Onsager's bound for 150 line charges in an anisotropic harmonic trap

150 classical line charges (or point vortices) move in a plane, each of charge q = 1. A pair at distance r has the energy −qq′ ln r, and the trap gives each particle (x² + 2y²)/2. Enclose the lowest energy E₀.

Bounds are rounded outwards (lower ones down, upper ones up). Gaps come from the printed bounds.

Onsager's idea is to smear each charge over a disc of radius a. By Newton's theorem that can only lower the repulsions, and it adds the self-energy q²(1/8 − ½ ln a). The result is a charged fluid, whose energy is convex in its density, so it can't lie below the fluid's equilibrium.

The fluid. A uniform ellipse with charge Q = 150 and semi-axes X, Y has the inner field 2Q(x/X, y/Y)/(X + Y). To cancel the trap it needs X(X + Y) = 300 and Y(X + Y) = 150. So (X + Y)² = 450, X = 14.1421 and Y = 7.0711. Its energy is Q²[3/8 − ½ ln((X + Y)/2)] = 22500[3/8 − ¼ ln(225/2)] = −18129.1119.

Smearing also raises a particle's trap energy by (3/8)qa². The two costs are least at a² = (2/3)q, when the disc has the fluid's density, and then total q²(3/8 − ½ ln a). So a = 0.8165, and with the unrounded a each particle costs 0.476366. Subtracting 71.4549 gives E₀ ≥ −18200.567.

The best of 147 numerical descents gives −18200.567 ≤ E₀ ≤ −18200.078. Smearing adds 25.00 to each of its second moments Σqx², which the table compares with the fluid's.
axis | fluid's edge | farthest particle | fluid's moment | crystal's | smeared crystal's
x | 14.14 | 13.38 | 7500 | 7475 | 7500
y | 7.07 | 6.38 | 1875 | 1850 | 1875

Overlapping discs account for 13.8% of the gap (uncertified, from unrounded values): 325 pairs within 1.63, the closest at 1.39. The rest is the smeared crystal's energy above the fluid's. Relative to Σq² = 150, the gap is 0.33%. Other shapes, each at its best size, do no better:
smearing | lower bound | gap
hollow rings | −18207.81 | 5.2%
Gaussian clouds | −18203.47 | 2.3%